Which operators carry a lower bound: one N–H σ bond and one N–N σ bond of the molecule C=NNN with its N2–N3 bond stretched to 1.85 Å

The molecule CH₅N₃ (SMILES C=NNN, with its heavy atoms numbered from the left), with its N2–N3 bond stretched from 1.33 to 1.85 Å. Bond lengths in Å: N3–H7 1.01. We keep 4 electrons in 4 localized RHF/6-31G orbitals, and freeze the other 28. Filled in the mean field: 1 = σ(N3–H7), 2 = σ(N2–N3). Empty: 3 = σ*(N2–N3), 4 = σ*(N3–H7).

Let a_p and b_p remove an up and a down electron from orbital p, and E_pq = a_p†a_q + b_p†b_q. Then H = Σ h_pq E_pq + ½ Σ (pq|rs) (E_pq E_rs − δ_qr E_ps) is defined by these rounded integrals, with h_pq = h_qp and (pq|rs) = (qp|rs) = (rs|pq). Any others are set to zero. That can drop small repulsion integrals, apart from their mean field, which we add to h. With that and the rounding, this H is only a model of the active space. Energies are in millihartree.
h11 = −2500, h22 = −1924, h33 = −1514, h44 = −1338, h12 = −106, h13 = 57, h14 = −237, h23 = 270, h24 = −6, h34 = 39
(11|11) = 777, (11|22) = 423, (11|33) = 436, (11|44) = 677, (22|22) = 557, (22|33) = 554, (22|44) = 379, (33|33) = 590, (33|44) = 390, (44|44) = 664
(12|12) = 34, (13|13) = 31, (14|14) = 160, (23|23) = 185, (24|24) = 22, (34|34) = 19
(11|12) = −22, (11|13) = 2, (11|14) = 79, (11|23) = −146, (11|24) = 27, (11|34) = 10, (22|12) = 44, (22|13) = −31, (22|14) = 79, (22|23) = −8, (22|24) = −23, (33|12) = 37, (33|13) = −26, (33|14) = 97, (33|23) = 4, (33|24) = −26, (33|34) = 4, (44|12) = −32, (44|13) = 9, (44|14) = 10, (44|23) = −125, (44|24) = 31, (44|34) = 12
(12|13) = −30, (12|14) = 25, (12|23) = −4, (12|34) = −13, (13|14) = −11, (13|23) = 11, (13|24) = −8, (13|34) = 16, (14|23) = −53, (14|24) = −29, (14|34) = 14, (23|24) = −2, (23|34) = −21, (24|34) = −15

E₀ is the lowest energy of this finite-basis H for 4 electrons with total spin 0. ⟨H⟩ is linear in the moments γ_pq = ⟨E_pq⟩ and Γ(pq|rs) = ⟨E_pq E_rs⟩ − δ_qr γ_ps, the spin-free one- and two-electron reduced density matrices (RDMs). As H is real, we can take the state to be real, with γ_pq = γ_qp and Γ(pq|rs) = Γ(rs|pq) = Γ(qp|sr). Minimizing ⟨H⟩ over all values of the moments that meet a chosen set of necessary conditions is a semidefinite program, and gives a lower bound (the variational 2-RDM method, or bootstrap).

Our operators are the excitations E_pq, the triplet excitations M_pq = √6 b_p†a_q, the singlet pairs S_pq = b_q a_p + b_p a_q, the triplet pairs T_pq = √6 a_q a_p, the hole pairs S† and T†, and c_p = √2 a_p and c†. The square roots only clear fractions. Averaging a state over all directions of its spin leaves γ and Γ unchanged, so we always do so, for trial states too. Then γ and Γ determine the averages of our operators' products. Normal ordering gives
⟨E_pq†E_rs⟩ = δ_pr γ_qs + Γ(qp|rs)
⟨M_pq†M_rs⟩ = 3δ_pr γ_qs − Γ(qp|rs) − 2Γ(qs|rp)
⟨S_pq†S_rs⟩ = Γ(pr|qs) + Γ(ps|qr)
⟨T_pq†T_rs⟩ = Γ(pr|qs) − Γ(ps|qr)
For holes, add 2δ_pq w_rs + 2δ_rs w_pq − δ_ps w_rq − δ_rq w_ps to each Γ(pq|rs), where w = δ − γ.

The N-representability conditions that we impose are:
- Sum rules, two for the number of electrons and one for the total spin: R = Σ γ_pp − 4, R_pq = Σ_r Γ(pq|rr) − 3γ_pq and V_pq = Σ_r Γ(pr|rq) are zero.
- Box bounds: 0 ≤ γ_pp ≤ 2, 0 ≤ Γ(pp|qq) ≤ 4, and any other γ is within ±1 and Γ within ±2.
- ⟨A†A⟩ ≥ 0 for each single operator A above.
- The square O†O has ⟨O†O⟩ ≥ 0 for every real combination O of the operators in a chosen basis, so that their moment matrix ⟨A†B⟩ is positive semidefinite. It has a block for each type of operator, and the constant 1 counts as type E. Complete blocks give the P (S, T), Q (S†, T†) and G (E, M) conditions.

This H is small enough to diagonalize, so we do that first. To make a trial state, we take the main kets of the exact lowest state, and optimize and round their amplitudes. This trial state, which we don't normalize, gives an upper bound. In its kets, pq creates the singlet pair a_p†b_q† + a_q†b_p†, and pp creates a_p†b_p†.
ψ = 500|11 22⟩ − 96|11 33⟩ − 39|22 44⟩ − 10|12 44⟩ + 8|14 23⟩ + 8|33 44⟩ + 6|11 34⟩ − 6|11 44⟩ − 6|22 33⟩ − 4|12 34⟩ + 3|22 34⟩ − 2|14 22⟩
Its energy is U ≈ −5943.950, and its correlation energy, counted from its first ket, is 54. The orbitals hold 1.98, 1.93, 0.07 and 0.02 electrons. By the gap we mean U minus the lower bound, and by a gain or loss a rise or fall of the lower bound. We also use E₀ to judge our progress and decide when to stop.

We start with all 73 operators in the basis. The bound is then −5945.132, and the gap is 1.182. Adding the T1 and T2 conditions as well, ⟨O†O + OO†⟩ ≥ 0 for every cubic O, would leave 0.176. The question is which of our operators the bound needs, if we let the gap grow to a limit of about 16. Choices are made before rounding, and ties or very near ties are broken arbitrarily. Gains, losses and computed bounds follow from the rounded gaps, so a very small gain or loss shows as zero. Moments, matrix entries, weights and other diagnostics are each rounded from unrounded values, so they can disagree in the last digits, or show as zero when small. Numbers are computed in floating point unless they are called proved. Proved bounds are rounded outwards, and the windows between them come from the printed numbers, as do percentages. By the minimizer we mean the optimal moments, taken near their analytic centre if they aren't unique.

Leaving aside the smallest blocks:
block | operators | gap without it | gap with no other block
E | 17 | 45.5 | 42.6
M | 16 | 2.867 | 67.6
S | 10 | 2.269 | 963
S† | 10 | 3.03 | 847
T | 6 | 1.182 | 5544
T† | 6 | 1.182 | 5544

The dual solution is a certificate: it writes ⟨H⟩ as the bound plus nonnegative terms, such as weighted squares. A term's slack is its value in ψ, so the slacks add up to the gap and show where the bound, or ψ, falls short. In a tight certificate, an operator's square can therefore have a large weight only if the operator nearly annihilates ψ. A certificate's split into squares isn't unique, so squares that we quote in different places can come from different splits.

These are some of the certificate's main squares:
weight | operator | slack
498 | E14 − 0.19 E24 − 0.13 E23 + 0.17 + … | 0.16
280 | E23 + 0.34 E33 + 0.34 E22 − 0.68 + … | 0.23
245 | E33 + 0.99 E22 + 0.51 E12 − 1.98 + … | 0.28
96 | M11 + 0.87 M44 + 0.44 M14 + 0.23 M22 + … | 0.19
84 | S11† + 0.29 S14† + 0.2 S22† − 0.16 S23† + … | 0.06
50 | S33 + 0.22 S44 + 0.2 S22 + 0.15 S14 + … | 0.04
39 | M14 − 0.48 M23 − 0.26 M13 + 0.22 M44 + … | 0.04
38 | S44 + 0.27 S34 − 0.2 S23 + 0.08 S11 + … | 0.01
7.6 | M23 + 0.37 M44 − 0.32 M22 − 0.19 M32 + … | 0.02
Since E14 puts an electron into the nearly full σ(N3–H7), it nearly annihilates ψ, and its square averages to only 0.016 there.
The sum E22 + E33 counts the electrons in σ(N2–N3) and σ*(N2–N3) together, and that number fluctuates much less than its parts: its variance is 0.0022 in ψ, against 0.14 for E33 alone.
The sum E22 + E33 counts the electrons in σ(N2–N3) and σ*(N2–N3) together, and that number fluctuates much less than its parts: its variance is 0.0022 in ψ, against 0.14 for E22 alone.

We first remove the whole of blocks T, c and c†, which leaves a gap of 1.182. We then try removing each operator in turn, and drop E11, M31, M33, M34, S13, S24, S13†, S24†, T12† and T34†, which add little. That leaves a gap of 1.257. From here we remove one operator at a time. Removing an operator is like adding an infinite ε to its diagonal entry in the moment matrix. As ε grows, the bound falls at the rate Z, the operator's diagonal entry in the certificate's Gram matrix. But Z shrinks as other operators take over, at first over the range r = −Z/(dZ/dε). So Zr is a rough guide to the loss. It is usually too low, and far too low if the others can't take over fully. One extra solve gives Z and r for every operator, from the interior-point solver's Hessian on the central path at a barrier weight of gap/200. The first time, we try every removal by solving again. After that we try the four with the least Zr, five at random, and those that lost least when last tried. We take the one that loses least, and the tables show it with a random sample of the others that we tried.

Next we remove these, with the gap after each: S12† → 1.271; M43 → 1.303.

With 47 operators left, the gap is 1.303. We try 11 removals, and show 8.
operator | Z | r | Zr | loss
E31 | 0.076 | 1.3 | 0.10 | 0.190
E43 | 11 | 0.077 | 0.85 | 2.60
S12 | 0.072 | 0.47 | 0.034 | 0.035
S14 | 8.1 | 0.0029 | 0.023 | 0.055
S23 | 10 | 0.0024 | 0.024 | 0.243
S23† | 7.5 | 0.0026 | 0.020 | 0.430
S34† | 0.024 | 1.3 | 0.031 | 0.043
T14† | 16 | 0.0046 | 0.074 | 0.284
We remove S12, which takes a singlet pair from σ(N3–H7) and σ(N2–N3).
The new minimizer has Γ(34|44) = −0.0008 (0.0001 in ψ; coefficient 24 in ⟨H⟩, counting every term with this moment) and Γ(14|14) = −0.161 (−0.155 in ψ; coefficient 160 in ⟨H⟩). For A = S44, B = S34, C = S11 and D = S12,
⟨A†A⟩ = 2Γ(44|44) = 0.0284
⟨A†B⟩ = 2Γ(34|44) = −0.00151, ⟨B†B⟩ = Γ(33|44) + Γ(34|43) = 0.0050
⟨A†C⟩ = 2Γ(14|14) = −0.3213, ⟨B†C⟩ = 2Γ(13|14) = 0.023, ⟨C†C⟩ = 2Γ(11|11) = 3.96
⟨A†D⟩ = 2Γ(14|24) = 0.0662, ⟨B†D⟩ = Γ(13|24) + Γ(14|23) = 0.071, ⟨C†D⟩ = 2Γ(11|12) = 0.00, ⟨D†D⟩ = Γ(11|22) + Γ(12|21) = 1.91
So O = A + 0.6B + 0.08C − 0.06D has ⟨O†O⟩ = −0.0016, against 0.00027 in ψ.

Next we remove S34, which leaves a gap of 1.372.

With 45 operators left, the gap is 1.372. We try 9 removals, and show 6.
operator | Z | r | Zr | loss
E12 | 71 | 0.025 | 1.8 | 1.89
M13 | 3.0 | 0.012 | 0.036 | 0.219
S14 | 6.9 | 0.0034 | 0.023 | 0.049
S22† | 9.4 | 0.0034 | 0.032 | 1.443
S23† | 7.4 | 0.0032 | 0.024 | 0.427
S34† | 0.033 | 1.3 | 0.043 | 0.063
We remove S14, which takes a singlet pair from σ(N3–H7) and σ*(N3–H7).
The new minimizer has Γ(13|43) = −0.0019 (0.0001 in ψ; coefficient 32 in ⟨H⟩) and Γ(13|13) = −0.050 (−0.023 in ψ; coefficient 31 in ⟨H⟩). For A = S33, B = S14, C = S22 and D = S11,
⟨A†A⟩ = 2Γ(33|33) = 0.1465
⟨A†B⟩ = 2Γ(13|43) = −0.0038, ⟨B†B⟩ = Γ(11|44) + Γ(14|41) = 0.0042
⟨A†C⟩ = 2Γ(23|23) = −0.7449, ⟨B†C⟩ = 2Γ(12|42) = −0.001, ⟨C†C⟩ = 2Γ(22|22) = 3.846
⟨A†D⟩ = 2Γ(13|13) = −0.099, ⟨B†D⟩ = 2Γ(11|14) = −0.022, ⟨C†D⟩ = 2Γ(12|12) = 0.02, ⟨D†D⟩ = 2Γ(11|11) = 3.96
So O = A + 0.6B + 0.2C + 0.03D has ⟨O†O⟩ = −0.0038, against 0.0030 in ψ.

With 44 operators left, the gap is 1.421. We try 14 removals, and show 7.
operator | Z | r | Zr | loss
E44 | 1.8 | 0.025 | 0.045 | 0.138
M12 | 2.1 | 0.035 | 0.074 | 0.243
M21 | 0.38 | 0.16 | 0.061 | 0.114
M22 | 6.0 | 0.0063 | 0.038 | 0.199
S23 | 7.2 | 0.0067 | 0.048 | 0.275
S33† | 0.59 | 0.13 | 0.077 | 1.569
S34† | 0.033 | 1.3 | 0.043 | 0.066
We remove S34†, which puts a singlet pair into σ*(N2–N3) and σ*(N3–H7).
The new minimizer has Γ(13|13) = −0.052 (−0.023 in ψ; coefficient 31 in ⟨H⟩) and Γ(14|14) = −0.161 (−0.155 in ψ; coefficient 160 in ⟨H⟩). For A = S11†, B = S44†, C = S33† and D = S34†,
⟨A†A⟩ = 4 − 4γ11 + 2Γ(11|11) = 0.02909
⟨A†B⟩ = 2Γ(14|14) = −0.3219, ⟨B†B⟩ = 4 − 4γ44 + 2Γ(44|44) = 3.962
⟨A†C⟩ = 2Γ(13|13) = −0.1037, ⟨B†C⟩ = 2Γ(34|34) = 0.02, ⟨C†C⟩ = 4 − 4γ33 + 2Γ(33|33) = 3.85
⟨A†D⟩ = 2Γ(13|14) = 0.043, ⟨B†D⟩ = −2γ34 + 2Γ(34|44) = 0.00, ⟨C†D⟩ = −2γ34 + 2Γ(33|34) = 0.01, ⟨D†D⟩ = 2 − γ33 − γ44 + Γ(33|44) + Γ(34|43) = 1.91
So O = A + 0.08B + 0.03C − 0.02D has ⟨O†O⟩ = −0.00069, against 0.0014 in ψ.

With 43 operators left, the gap is 1.487. We try 10 removals, and show 8.
operator | Z | r | Zr | loss
E13 | 67 | 0.0089 | 0.60 | 1.69
E14 | 473 | 0.072 | 34 | 22.64
E31 | 0.15 | 2.1 | 0.32 | 0.649
M13 | 3.0 | 0.013 | 0.039 | 0.257
M21 | 0.39 | 0.17 | 0.066 | 0.124
M22 | 5.7 | 0.0063 | 0.036 | 0.184
S23 | 7.4 | 0.0068 | 0.050 | 0.274
S22† | 8.1 | 0.0058 | 0.047 | 1.448
We remove M21, which moves an electron from σ(N3–H7) to σ(N2–N3) and flips its spin.
The new minimizer has Γ(11|12) = −0.0028 (−0.0003 in ψ; coefficient −44 in ⟨H⟩) and Γ(14|41) = 0.0011 (0.0001 in ψ; coefficient 160 in ⟨H⟩). For A = M11, B = M44, C = M12 and D = M21,
⟨A†A⟩ = 3γ11 − 3Γ(11|11) = 0.00649
⟨A†B⟩ = −Γ(11|44) − 2Γ(14|41) = −0.00557, ⟨B†B⟩ = 3γ44 − 3Γ(44|44) = 0.00706
⟨A†C⟩ = 3γ12 − 3Γ(11|12) = 0.00773, ⟨B†C⟩ = −Γ(12|44) − 2Γ(14|42) = −0.0005, ⟨C†C⟩ = 3γ22 − 2Γ(11|22) − Γ(12|21) = 0.0364
⟨A†D⟩ = −3Γ(11|12) = 0.0084, ⟨B†D⟩ = −Γ(12|44) − 2Γ(14|42) = −0.0005, ⟨C†D⟩ = −3Γ(12|12) = −0.0347, ⟨D†D⟩ = 3γ11 − 2Γ(11|22) − Γ(12|21) = 0.214
So O = A + 0.7B − 0.3C − 0.1D has ⟨O†O⟩ = −0.00055, against 0.0041 in ψ.

Next we remove these, with the gap after each: E44 → 1.757; M12 → 1.954; M44 → 2.137.

With 39 operators left, the gap is 2.137. We try 12 removals, and show 6.
operator | Z | r | Zr | loss
E22 | 215 | 0.028 | 6.0 | 290.8
E24 | 45 | 0.0094 | 0.42 | 7.20
M23 | 47 | 0.026 | 1.2 | 19.47
M42 | 0.052 | 3.7 | 0.19 | 0.299
S22 | 0.61 | 0.14 | 0.085 | 0.746
S23 | 12 | 0.0062 | 0.074 | 0.470
We remove M42, which moves an electron from σ(N2–N3) to σ*(N3–H7) and flips its spin.
The new minimizer has Γ(14|24) = 0.052 (0.038 in ψ; coefficient −58 in ⟨H⟩) and Γ(14|14) = −0.164 (−0.155 in ψ; coefficient 160 in ⟨H⟩). For A = M14, B = M24, C = M41 and D = M42,
⟨A†A⟩ = 3γ44 − 2Γ(11|44) − Γ(14|41) = 0.0426
⟨A†B⟩ = −2Γ(12|44) − Γ(14|42) = −0.0088, ⟨B†B⟩ = 3γ44 − 2Γ(22|44) − Γ(24|42) = 0.016
⟨A†C⟩ = −3Γ(14|14) = 0.492, ⟨B†C⟩ = −3Γ(14|24) = −0.156, ⟨C†C⟩ = 3γ11 − 2Γ(11|44) − Γ(14|41) = 5.94
⟨A†D⟩ = −3Γ(14|24) = −0.156, ⟨B†D⟩ = −3Γ(24|24) = 0.07, ⟨C†D⟩ = 3γ12 − 2Γ(12|44) − Γ(14|42) = 0.00, ⟨D†D⟩ = 3γ22 − 2Γ(22|44) − Γ(24|42) = 5.73
So O = A − 0.4B − 0.1C + 0.03D has ⟨O†O⟩ = −0.0052, against 0.0017 in ψ.

Next we remove these, with the gap after each: S14† → 2.768; S23 → 3.01.

With 36 operators left, the gap is 3.01. We try 9 removals, and show 8.
operator | Z | r | Zr | loss
1 | 864 | 0.0049 | 4.2 | 130.7
M14 | 73 | 0.014 | 1.0 | 37.2
M22 | 4.4 | 0.017 | 0.075 | 0.14
M41 | 0.64 | 1.5 | 1.0 | 2.17
S11 | 0.19 | 0.63 | 0.12 | 0.25
S22 | 0.45 | 0.10 | 0.045 | 0.37
S23† | 5.6 | 0.0072 | 0.040 | 0.44
S44† | 0.63 | 1.3 | 0.82 | 1.48
We remove M22, which flips the spin in σ(N2–N3).
The new minimizer has γ24 = −0.007 (0.000 in ψ; coefficient −12 in ⟨H⟩) and Γ(22|24) = 0.0022 (−0.0002 in ψ; coefficient −46 in ⟨H⟩). For A = M22 and B = M24,
⟨A†A⟩ = 3γ22 − 3Γ(22|22) = 0.008
⟨A†B⟩ = 3γ24 − 3Γ(22|24) = −0.028, ⟨B†B⟩ = 3γ44 − 2Γ(22|44) − Γ(24|42) = 0.014
So O = A + 0.9B has ⟨O†O⟩ = −0.031, against 0.014 in ψ.

With 35 operators left, the gap is 3.15. We try 10 removals, and show 8.
operator | Z | r | Zr | loss
E12 | 86 | 0.021 | 1.8 | 5.01
E32 | 13 | 1.0 | 13 | 34.8
E42 | 0.51 | 2.3 | 1.2 | 2.28
M13 | 2.8 | 0.027 | 0.076 | 1.09
S11 | 0.22 | 0.61 | 0.13 | 0.28
S22 | 0.41 | 0.11 | 0.045 | 0.38
S33 | 9.2 | 0.0040 | 0.037 | 0.54
S23† | 8.2 | 0.0085 | 0.070 | 0.63
We remove S11, which takes a singlet pair from σ(N3–H7).
The new minimizer has Γ(24|24) = −0.046 (−0.023 in ψ; coefficient 22 in ⟨H⟩), Γ(13|13) = −0.062 (−0.02 in ψ; coefficient 31 in ⟨H⟩), Γ(34|34) = 0.0025 (0.006 in ψ; coefficient 19 in ⟨H⟩), Γ(11|11) = 1.98, Γ(12|12) = 0.02, Γ(14|14) = −0.171, Γ(22|22) = 1.92, Γ(23|23) = −0.376, Γ(33|33) = 0.077 and Γ(44|44) = 0.014. For O = S44 + 0.9 S33 + 0.2 S22 + 0.1 S11,
⟨O†O⟩ = 2Γ(44|44) + 1.62Γ(33|33) + 0.08Γ(22|22) + 0.02Γ(11|11) + 3.6Γ(34|34) + 0.8Γ(24|24) + 0.4Γ(14|14) + 0.72Γ(23|23) + 0.36Γ(13|13) + 0.08Γ(12|12) = 0.346 (diagonal) − 0.388 (cross terms) = −0.042, against 0.0046 in ψ.

With 34 operators left, the gap is 3.43. We try 10 removals, and show 6.
operator | Z | r | Zr | loss
E41 | 4.7 | 1.8 | 8.5 | 14.90
M13 | 2.6 | 0.026 | 0.068 | 1.01
M32 | 1.4 | 0.57 | 0.80 | 3.15
S44 | 2.5 | 0.049 | 0.12 | 0.52
S11† | 71 | 0.019 | 1.3 | 5.75
S22† | 19 | 0.013 | 0.25 | 2.29
We remove S44, which takes a singlet pair from σ*(N3–H7).
The new minimizer has Γ(34|34) = −0.027 (0.006 in ψ; coefficient 19 in ⟨H⟩), Γ(24|24) = −0.08 (−0.02 in ψ; coefficient 22 in ⟨H⟩), Γ(22|22) = 1.92, Γ(23|23) = −0.38, Γ(33|33) = 0.074 and Γ(44|44) = 0.01. For O = S33 + 0.9 S44 + 0.2 S22,
⟨O†O⟩ = 2Γ(33|33) + 1.62Γ(44|44) + 0.08Γ(22|22) + 3.6Γ(34|34) + 0.8Γ(23|23) + 0.72Γ(24|24) = 0.148 + 0.016 + 0.154 − 0.097 − 0.304 − 0.058 = −0.141, against 0.029 in ψ.

Next we remove these, with the gap after each: S22 → 3.96; S33 → 3.96; S23† → 4.52.

With 30 operators left, the gap is 4.52. We try 11 removals, and show 6.
operator | Z | r | Zr | loss
E22 | 233 | 0.069 | 16 | 702
M14 | 83 | 0.065 | 5.4 | 41.1
S22† | 22 | 0.015 | 0.33 | 2.54
S33† | 1.2 | 0.41 | 0.49 | 3.74
T14† | 31 | 0.0071 | 0.22 | 0.57
T24† | 3.0 | 0.19 | 0.57 | 0.93
We remove T14†, which puts a triplet pair into σ(N3–H7) and σ*(N3–H7).
The new minimizer has γ33 = 0.080 (0.073 in ψ) and γ34 = −0.009 (−0.004 in ψ; coefficient 78 in ⟨H⟩). For A = T14†, B = T23† and C = T13†,
⟨A†A⟩ = 6 − 3γ11 − 3γ44 + Γ(11|44) − Γ(14|41) = 0
⟨A†B⟩ = Γ(12|43) − Γ(13|42) = 0.008, ⟨B†B⟩ = 6 − 3γ22 − 3γ33 + Γ(22|33) − Γ(23|32) = 0.005
⟨A†C⟩ = −3γ34 + Γ(11|34) − Γ(13|41) = 0.018, ⟨B†C⟩ = −3γ12 + Γ(12|33) − Γ(13|32) = −0.009, ⟨C†C⟩ = 6 − 3γ11 − 3γ33 + Γ(11|33) − Γ(13|31) = 0.03
So O = A − 0.7B − 0.5C has ⟨O†O⟩ = −0.026, against 0.0051 in ψ.

With 29 operators left, the gap is 5.09. We try 10 removals, and show 8.
operator | Z | r | Zr | loss
E31 | 0.37 | 2.3 | 0.85 | 1.79
E34 | 33 | 0.032 | 1.1 | 34.3
E42 | 0.77 | 2.6 | 2.0 | 3.72
M11 | 25 | 0.040 | 1.0 | 360
M13 | 5.9 | 0.042 | 0.25 | 1.59
S22† | 17 | 0.015 | 0.26 | 2.20
S44† | 0.76 | 1.6 | 1.2 | 2.40
T24† | 2.2 | 0.19 | 0.42 | 0.69
We remove T24†, which puts a triplet pair into σ(N2–N3) and σ*(N3–H7).

With 28 operators left, the gap is 5.78. We try 10 removals, and show 6.
operator | Z | r | Zr | loss
E24 | 87 | 0.033 | 2.9 | 40.7
E43 | 19 | 0.14 | 2.7 | 26.3
M13 | 3.7 | 0.037 | 0.14 | 0.97
M24 | 5.5 | 0.034 | 0.19 | 0.76
S22† | 20 | 0.016 | 0.32 | 2.12
T13† | 19 | 0.049 | 0.93 | 1.44
We remove M24, which moves an electron from σ*(N3–H7) to σ(N2–N3) and flips its spin. That makes the constant matter more: its loss rises from 379 to 522.

With 27 operators left, the gap is 6.54. We try 9 removals, and show 5.
operator | Z | r | Zr | loss
E31 | 0.38 | 2.3 | 0.87 | 1.99
E43 | 21 | 0.11 | 2.3 | 32.8
M13 | 1.8 | 0.056 | 0.10 | 0.90
S22† | 25 | 0.015 | 0.38 | 2.38
T13† | 6.1 | 0.079 | 0.48 | 1.41
We remove M13, which moves an electron from σ*(N2–N3) to σ(N3–H7) and flips its spin.

Next we remove these, with the gap after each: T13† → 8.16; T23† → 8.16.

With 24 operators left, the gap is 8.16. We try 7 removals.
operator | Z | r | Zr | loss
E14 | 413 | 0.22 | 91 | 226.3
E21 | 31 | 0.58 | 18 | 28.0
E31 | 0.55 | 2.2 | 1.2 | 2.51
M41 | 0.91 | 4.2 | 3.8 | 4.84
S22† | 22 | 0.039 | 0.86 | 3.62
S33† | 1.4 | 0.77 | 1.1 | 3.94
S44† | 0.43 | 1.9 | 0.82 | 1.69
We remove S44†, which puts a singlet pair into σ*(N3–H7).

Next we remove S22†, which leaves a gap of 12.79.

With 22 operators left, the gap is 12.79. We try 10 removals, and show 5.
operator | Z | r | Zr | loss
E14 | 414 | 0.36 | 149 | 227.7
E22 | 369 | 0.37 | 137 | 1009
M32 | 2.3 | 2.6 | 6.0 | 18.4
M41 | 1.1 | 5.2 | 5.7 | 10.74
S11† | 25 | 0.066 | 1.7 | 0.37
We remove S11†, which puts a singlet pair into σ(N3–H7).

Next we remove S33†, which leaves a gap of 13.16.

Every removal that we try now would take the gap past our limit, so we stop. A check of all the removals shows that the cheapest, of M41, would raise it to 24.80. We end with these 20 operators, for which the bound is −5957.11 and the gap is 13.16:
Block E: all but E11 and E44
Block M: M11, M14, M23, M32, M41

Losses don't add. Two operators that can stand in for each other lose more together than the sum, and two that need each other lose less. We try a random 40 of the 165 pairs that share an orbital or a block. These are the three that lose most relative to the sum, the two that lose least, and three more at random:
A | B | without A | without B | without both
E12 | M11 | 176.9 | 359 | 533
E21 | E31 | 99.1 | 61.1 | 274.1
E22 | E33 | 1010 | 950 | 1586
E32 | E43 | 39.8 | 79.0 | 208.2
E34 | E43 | 97.2 | 79.0 | 732
E34 | M32 | 97.2 | 18.2 | 112.2
E43 | M41 | 79.0 | 11.64 | 87.8
M11 | M23 | 359 | 62.9 | 382

For comparison, a greedy search upwards from an empty basis picks these, with the gap after each: M11, M21 and M23 → 4608; M44 → 3903; M24 → 3387; M14 → 2636; M34 → 2180; M41 → 1673; M13 → 1240; M32 → 908; M43 → 534; M31 → 323; M12 → 208.6; M22 → 126.1; M42 → 67.6; E14, E23 and E32 → 37.7; E41 → 28.12; E42 → 27.51.

For a proof in whole numbers, we take the conditions that we chose, and leave out operators or split blocks wherever that loses little. We then search for whole numbers near their sum-of-squares certificate for 10⟨H⟩, by lattice reduction and simulated annealing, having found nothing good enough for 2⟨H⟩ or 4⟨H⟩. Each Gram matrix Z below is given by its lower triangle. It is positive semidefinite, since in Gaussian elimination every pivot is positive, and so Σ Z_AB ⟨A†B⟩ ≥ 0.

1: 16252
E14: −1019 4145
E22: −8103 527 4042
E33: −7942 698 3959 3927
E23: −1020 −738 491 593 2875
E13: 712 −117 −347 −242 −13 1211
E24: 901 −366 −465 −451 −47 −88 1164
E12: −2588 195 1260 1253 −33 −429 7 1063
E34: −1142 199 594 587 −163 134 −728 −147 802
E21: 1169 217 −600 −563 48 −236 107 170 −290 346
E43: 1409 85 −694 −667 −222 247 −87 −352 95 17 204
E32: −207 −316 99 117 649 37 −21 −18 −28 −7 −47 154
E41: −145 410 75 84 −153 −27 −84 33 55 15 11 −48 46
E31: 107 −83 −53 −38 73 155 12 −64 1 −31 26 23 −13 23
E42: 147 −206 −75 −79 1 30 110 −19 −63 −7 −2 7 −24 8 19
Pivots: 16252, 4081, 1.9, 35, 2125, 694, 966, 50, 76, 5.9, 5.1, 0.12, 0.27, 0.15, 0.05

M14: 1423
M23: −253 428
M11: −250 266 177
M32: 42 −92 −56 20
M41: −130 19 20 −3 12
Pivots: 1423, 383, 4.9, 0.09, 0.01

Single squares, with |O|² = O†O: 252|M44|²
Sum rules: −10821 R + 5048 R11 − 640 R12 + 180 R13 + 376 R14 − 818 R22 − 2500 R23 + 540 R24 − 688 R33 + 200 R34 + 4565 R44 − 632 V11 + 200 V12 − 140 V13 − 176 V14 − 439 V22 + 1160 V23 + 80 V24 − 292 V33 + 40 V34 − 524 V44
Subtract the averages of all these from 10⟨H⟩. For example, these coefficients of 10⟨H⟩ split as follows:
γ14: −4740 = −2112 (E) − 1500 (M) − 1128 (sum rules)
Γ(12|21): 340 = 1409 (E) − 1071 (sum rules) + 2 (remainder)
Γ(14|14): 1600 = 820 (E) + 780 (M)
Γ(14|23): −1060 = −938 (E) − 122 (M)
Γ(23|23): 1850 = 1298 (E) + 552 (M)
The remainder is −59536 − 17γ11 − 5γ22 + 27Γ(11|44) + 2Γ(12|21) + 24Γ(22|33) + 43Γ(22|44) + 3Γ(33|33) + 23Γ(33|44) + 35Γ(44|44), which by the box bounds is at least −59584.
So E₀ ≥ −59584/10. The computed bound was −5957.11, so this shorter proof gives up 1.29.

With the trial state, we have proved −5958.40 ≤ E₀ ≤ −5943.94, a window of 14.46, or 27% of ψ's correlation energy. Our earlier diagonalization gave E₀ ≈ −5944.13, so the lower bound is off by 14.27 and the upper by 0.19.